The best order of 9 unequal line charges in a linear harmonic trap

9 classical particles move on the x axis: 2 of kind A (charge q = 1, trap energy 0.5x²), 5 of kind B (charge q = 1, trap energy 0.5x² − 0.1x), 1 of kind C (charge q = 1, trap energy 0.5x² − 0.5x) and 1 of kind D (charge q = 4, trap energy 2x² − 0.8x). A pair at distance r adds −qq′ ln r. Find the order in the ground state, and enclose its energy E₀.

Bounds, including the cost of other orders, are rounded outwards (lower ones down, upper ones up), and the closest rival's energy down and its slack up. Percentages come from the printed bounds.

In a fixed order each pair energy is convex in x′ − x, so it lies above its tangent at trial positions, a constant force qq′/r. The particles then decouple. With G the net force on one from the others and the linear term, minimizing kx²/2 − Gx, where k = q, gives E ≥ E_trial − Σ (kx − G)²/(2k) for that whole order. Take AABBBBDBC at −3.78, −2.89, −2.11, −1.4, −0.72, −0.02, 1.42, 3, 4.05. For each later particle, a row gives the distance, the pair energy and the force on that particle.
A₁ | 0.89, 0.11653, 1.1236 | 1.67, −0.51282, 0.5988 | 2.38, −0.8671, 0.4202 | 3.06, −1.11841, 0.3268 | 3.76, −1.32442, 0.266 | 5.2, −6.59463, 0.7692 | 6.78, −1.91398, 0.1475 | 7.83, −2.05796, 0.1277
A₂ | 0.78, 0.24846, 1.2821 | 1.49, −0.39878, 0.6711 | 2.17, −0.77473, 0.4608 | 2.87, −1.05431, 0.3484 | 4.31, −5.84375, 0.9281 | 5.89, −1.77326, 0.1698 | 6.94, −1.9373, 0.1441
B₃ | 0.71, 0.34249, 1.4085 | 1.39, −0.3293, 0.7194 | 2.09, −0.73716, 0.4785 | 3.53, −5.04519, 1.1331 | 5.11, −1.6312, 0.1957 | 6.16, −1.81808, 0.1623
B₄ | 0.68, 0.38566, 1.4706 | 1.38, −0.32208, 0.7246 | 2.82, −4.14695, 1.4184 | 4.4, −1.4816, 0.2273 | 5.45, −1.69562, 0.1835
B₅ | 0.7, 0.35667, 1.4286 | 2.14, −3.04322, 1.8692 | 3.72, −1.31372, 0.2688 | 4.77, −1.56235, 0.2096
B₆ | 1.44, −1.45857, 2.7778 | 3.02, −1.10526, 0.3311 | 4.07, −1.40364, 0.2457
D₇ | 1.58, −1.8297, 2.5316 | 2.63, −3.86794, 1.5209
B₈ | 1.05, −0.04879, 0.9524
particle | G | kx | slack
A₁ | −3.7798 | −3.78 | 2.0×10⁻⁸
A₂ | −2.8808 | −2.89 | 4.2×10⁻⁵
B₃ | −2.1166 | −2.11 | 2.2×10⁻⁵
B₄ | −1.4246 | −1.4 | 0.00030
B₅ | −0.6986 | −0.72 | 0.00023
B₆ | −0.0085 | −0.02 | 6.6×10⁻⁵
D₇ | 5.6433 | 5.68 | 0.00017
B₈ | 3.0194 | 3 | 0.00019
C₉ | 4.0462 | 4.05 | 7.2×10⁻⁶
The rows' pair energies sum to −14.27279 − 11.53367 − 9.21844 − 7.26059 − 5.56262 − 3.96747 − 5.69764 − 0.04879, and the trap adds 28.48375. The minimum for AABBBBDBC is therefore in [−29.0793, −29.0782].

trial for AABBBBDBC | lower | upper | gap/(Σ_pairs qq′)
equal spacing 1 from −4.3, matched to the equilibrium | −37 | −26 | 18%
equilibrium rounded to 0.1 | −29.103 | −29.070 | 0.055%
equilibrium rounded to 0.01 | −29.0793 | −29.0782 | 0.0018%
equilibrium rounded to 0.001 | −29.0784425 | −29.0784325 | 1.7×10⁻⁵%
Here Σ_pairs qq′ = 60.

The closest rival, AABBBBBDC, taken at −3.79, −2.9, −2.13, −1.43, −0.75, −0.08, 0.61, 2.07, 3.98, has the unbalanced forces 0.003, −0.01, 0.009, 0.033, −0.018, −0.031, 0.005, 0.027, −0.009, so it can't go below its energy less its slack, −29.0150 − 0.0015 = −29.0165. Certifying all 1512 orders at their equilibria, in interval arithmetic, took 3.4 s. The table has the lowest 14 and the highest two.
rank | order | spacings | E, at least
1 | AABBBBDBC | 0.89, 0.78, 0.71, 0.69, 0.70, 1.44, 1.59, 1.05 | −29.0784340
2 | AABBBBBDC | 0.89, 0.77, 0.70, 0.67, 0.67, 0.69, 1.46, 1.90 | −29.0153
3 | ABABBBDBC | 0.90, 0.75, 0.72, 0.69, 0.70, 1.44, 1.59, 1.05 | −29.0022
4 | AABBBDBBC | 0.90, 0.78, 0.72, 0.72, 1.43, 1.47, 0.82, 1.01 | −28.9934
5 | ABABBBBDC | 0.90, 0.74, 0.71, 0.67, 0.67, 0.69, 1.46, 1.91 | −28.940
6 | ABBABBDBC | 0.90, 0.76, 0.69, 0.70, 0.70, 1.44, 1.59, 1.05 | −28.932
7 | ABABBDBBC | 0.91, 0.75, 0.73, 0.72, 1.44, 1.47, 0.82, 1.01 | −28.917
8 | BAABBBDBC | 0.86, 0.76, 0.72, 0.69, 0.70, 1.44, 1.59, 1.05 | −28.914
9 | ABBABBBDC | 0.90, 0.75, 0.69, 0.68, 0.67, 0.70, 1.46, 1.91 | −28.870
10 | ABBBABDBC | 0.90, 0.76, 0.70, 0.67, 0.71, 1.44, 1.59, 1.05 | −28.864
11 | BAABBBBDC | 0.86, 0.76, 0.71, 0.68, 0.67, 0.69, 1.46, 1.91 | −28.852
12 | ABBABDBBC | 0.91, 0.76, 0.71, 0.73, 1.44, 1.47, 0.82, 1.01 | −28.845
13 | BABABBDBC | 0.86, 0.77, 0.69, 0.70, 0.70, 1.44, 1.59, 1.05 | −28.844
14 | BAABBDBBC | 0.87, 0.77, 0.73, 0.72, 1.44, 1.47, 0.82, 1.01 | −28.828
1511 | CDBBBBABA | 1.67, 1.38, 0.67, 0.65, 0.66, 0.67, 0.75, 0.85 | −23.27
1512 | CDBBBBBAA | 1.67, 1.38, 0.67, 0.65, 0.66, 0.68, 0.73, 0.86 | −23.20
The first equilibrium's energy is at most −29.0784339. So −29.0784340 ≤ E₀ ≤ −29.0784339, and the ground state is AABBBBDBC. Any other order costs at least 0.063 more, about 0.11% of Σ_pairs qq′.